Klein–Gordon levels of a spinless particle in the exponential well, from both sides

In the continuum in three dimensions (ħ = c = 1, unit mass), (E − V)²ψ = (1 − ∇²)ψ with V = −0.4e^(−0.05r). Bound the lowest positive E for ℓ = 0, ℓ = 1 and ℓ = 2. Errors are relative to the binding energy 1 − E.

Bounds are rounded outwards (lower ones down, upper ones up). Errors come from the printed numbers.

In each sector, and for any φ(r), completing a square gives 1 − ∇² ≥ M = 1 + φ′ + (2ℓ + 2)φ/r − φ². A solution needs (E − V)² ≥ M somewhere, and V ≤ 0, so E ≥ inf L with L = V + √M. From above, a trial energy E < 1 is at or above the level once ⟨(E − V)²⟩ ≥ 1 + ⟨p²⟩ in some state, so any reduced radial function u gives E ≤ ⟨V⟩ + √(1 + ⟨p²⟩ − ⟨V²⟩ + ⟨V⟩²). From a simple start, and with coefficients from convex optimization, each step adds the term that does best and can be rounded and proved in interval arithmetic, with near ties going to the shorter formula. A few of the others, picked by rank, are compared with it, using unrounded and uncertified optima. The tables give L at a few radii, the lower bound's error, and the time to round and prove it. Errors are measured from the middle of a validated node count's interval.

Take ℓ = 0.
1. With φ = 0.26, M = 0.52/r + 0.9324 and L ≥ 0.703, tightest at r ≈ 3.9.
2. Adding r e^(−0.05r) removes 96% of the error. That gain would be 98% as large with r/√(100 + r²) and 48% with r/(20 + r). With φ = 0.04 + 0.0612r e^(−0.05r), M = 0.08/r + 0.9984 + 0.1836e^(−0.05r) − 0.007956r e^(−0.05r) − 0.00374544r²e^(−0.1r) and L ≥ 0.72228, tightest at r ≈ 3.0 and 8.5.
3. Adding 1/(10 + r) removes 79% of the error. That gain would be 96% as large with r/√(4 + r²) and 38% with r/√(400 + r²). With φ = 0.69 + 0.01r e^(−0.05r) − 6.792/(10 + r), M = 1.38/r + 0.5239 + 0.03e^(−0.05r) − 0.0143r e^(−0.05r) − 0.0001r²e^(−0.1r) − 13.584/(r(10 + r)) + 9.37296/(10 + r) + 0.13584r e^(−0.05r)/(10 + r) − 39.339264/(10 + r)² and L ≥ 0.72295, tightest at r ≈ 2.7 and 6.6.
4. Adding r/√(100 + r²) removes 84% of the error. That gain would be 99.6% as large with r e^(−0.5r) and 17% with r/(0.2 + r). With φ = 0.67 + 0.04r e^(−0.05r) − 6.6723/(10 + r) − 0.23504r/√(100 + r²), φ′ + 2φ/r = 1.34/r + 0.002(60 − r)e^(−0.05r) − 6.6723(20 + r)/(r(10 + r)²) − 0.47008(150 + r²)/(100 + r²)^(3/2) and L ≥ 0.723104, tightest at r ≈ 1.6, 4.6 and 8.9.
A node count gives 0.7231324 < E < 0.7231325.
step | L(1) | L(2.6) | L(4.6) | L(7.3) | L(10) | error | time
1 | 0.825 | 0.713 | 0.705 | 0.724 | 0.750 | 7.3% | 10 ms
2 | 0.7340 | 0.72240 | 0.72265 | 0.72248 | 0.72264 | 0.31% | 50 ms
3 | 0.72520 | 0.72296 | 0.72301 | 0.72298 | 0.72344 | 0.066% | 0.1 s
4 | 0.723236 | 0.723131 | 0.723104 | 0.723118 | 0.723130 | 0.010% | 0.2 s
u = r e^(−0.28r) has ⟨p²⟩ = 49/625 = 0.0784, ⟨V⟩ = −351232/1134905 ≈ −0.30948 and ⟨V²⟩ = 87808/898425 ≈ 0.09774, so the root is about 1.03752 and E ≤ 0.7281 (1.8%). u = r e^(−0.525√(r² + 64)) has ⟨p²⟩ ≈ 0.0760594, ⟨V⟩ ≈ −0.3136019 and ⟨V²⟩ ≈ 0.0995422, so the root is about 1.0367562 and E ≤ 0.723155 (0.0081%). The Schrödinger level, near 0.72440 with its rest mass, is too high by about 0.46%.

Take ℓ = 1.
1. With φ = 0.3, M = 1.2/r + 0.91 and L ≥ 0.757, tightest at r ≈ 6.2.
2. Adding e^(−0.1r) removes 98% of the error. That gain would be 98% as large with r e^(−0.05r). With φ = 0.584 − 0.548e^(−0.1r), M = 2.336/r + 0.658944 − 2.192e^(−0.1r)/r + 0.694864e^(−0.1r) − 0.300304e^(−0.2r) and L ≥ 0.7707, tightest at r ≈ 5.0 and 11.
3. Adding r e^(−r) removes 79% of the error. That gain would be 95% as large with r/(25 + r²). With φ = 0.583 − 0.54755e^(−0.1r) − 0.038r e^(−r), M = 2.332/r + 0.660111 − 2.1902e^(−0.1r)/r + 0.6931983e^(−0.1r) − 0.2998110025e^(−0.2r) − 0.19e^(−r) + 0.082308r e^(−r) − 0.0416138r e^(−1.1r) − 0.001444r²e^(−2r) and L ≥ 0.770892, tightest at r ≈ 2.1, 5.1 and 10.
A node count gives 0.7709420 < E < 0.7709421.
step | L(2) | L(4.6) | L(7.1) | L(10) | error | time
1 | 0.867 | 0.764 | 0.758 | 0.772 | 6.1% | 10 ms
2 | 0.77702 | 0.77073 | 0.77082 | 0.77074 | 0.11% | 70 ms
3 | 0.770906 | 0.770900 | 0.770931 | 0.770896 | 0.022% | 0.2 s
u = r² e^(−0.32r) has ⟨p²⟩ = 64/625 = 0.1024, ⟨V⟩ ≈ −0.27461 and ⟨V²⟩ ≈ 0.07742, so the root is about 1.04900 and E ≤ 0.7744 (1.5%). u = r² e^(−0.484√(r² + 64)) has ⟨p²⟩ ≈ 0.1027496, ⟨V⟩ ≈ −0.2784899 and ⟨V²⟩ ≈ 0.0789005, so the root is about 1.0494788 and E ≤ 0.770989 (0.020%).

Take ℓ = 2.
1. With φ = 0.34, M = 2.04/r + 0.8844 and L ≥ 0.798, tightest at r ≈ 8.6.
2. Adding r/(400 + r²) removes 94% of the error. That gain would be 97% as large with r e^(−0.05r). With φ = 0.055 + 14.93r/(400 + r²), M = 0.33/r + 0.996975 + 104.51/(400 + r²) − 1.6423r/(400 + r²) − 252.7649r²/(400 + r²)² and L ≥ 0.80854, tightest at r ≈ 4.9 and 11.
3. Adding 1/(20 + r) removes 71% of the error. That gain would be 88% as large with e^(−0.05r). With φ = 0.58 + 6.5r/(400 + r²) − 10.57/(20 + r), M = 3.48/r + 0.6636 − 63.42/(r(20 + r)) + 12.2612/(20 + r) + 45.5/(400 + r²) − 7.54r/(400 + r²) − 101.1549/(20 + r)² + 137.41r/((20 + r)(400 + r²)) − 55.25r²/(400 + r²)² and L ≥ 0.80905, tightest at r ≈ 6.1 and 12.
A node count gives 0.8092563 < E < 0.8092564.
step | L(4) | L(6.6) | L(9.3) | L(13) | L(20) | error | time
1 | 0.853 | 0.805 | 0.799 | 0.812 | 0.846 | 5.9% | 10 ms
2 | 0.80897 | 0.80888 | 0.80871 | 0.80930 | 0.8250 | 0.38% | 70 ms
3 | 0.81052 | 0.80908 | 0.80919 | 0.80908 | 0.81272 | 0.11% | 0.1 s
u = r³ e^(−0.35r) has ⟨p²⟩ = 49/400 = 0.1225, ⟨V⟩ ≈ −0.24678 and ⟨V²⟩ = 823543/13107200 ≈ 0.06283, so the root is about 1.05857 and E ≤ 0.8118 (1.3%). u = r³ e^(−0.512√(r² + 100)) has ⟨p²⟩ ≈ 0.1216770, ⟨V⟩ ≈ −0.2491933 and ⟨V²⟩ ≈ 0.0634159, so the root is about 1.0584698 and E ≤ 0.809277 (0.011%).

Without the node counts, the best bounds above put the steps from one of these levels to the next between 0.04773 and 0.04789, and between 0.03806 and 0.03839.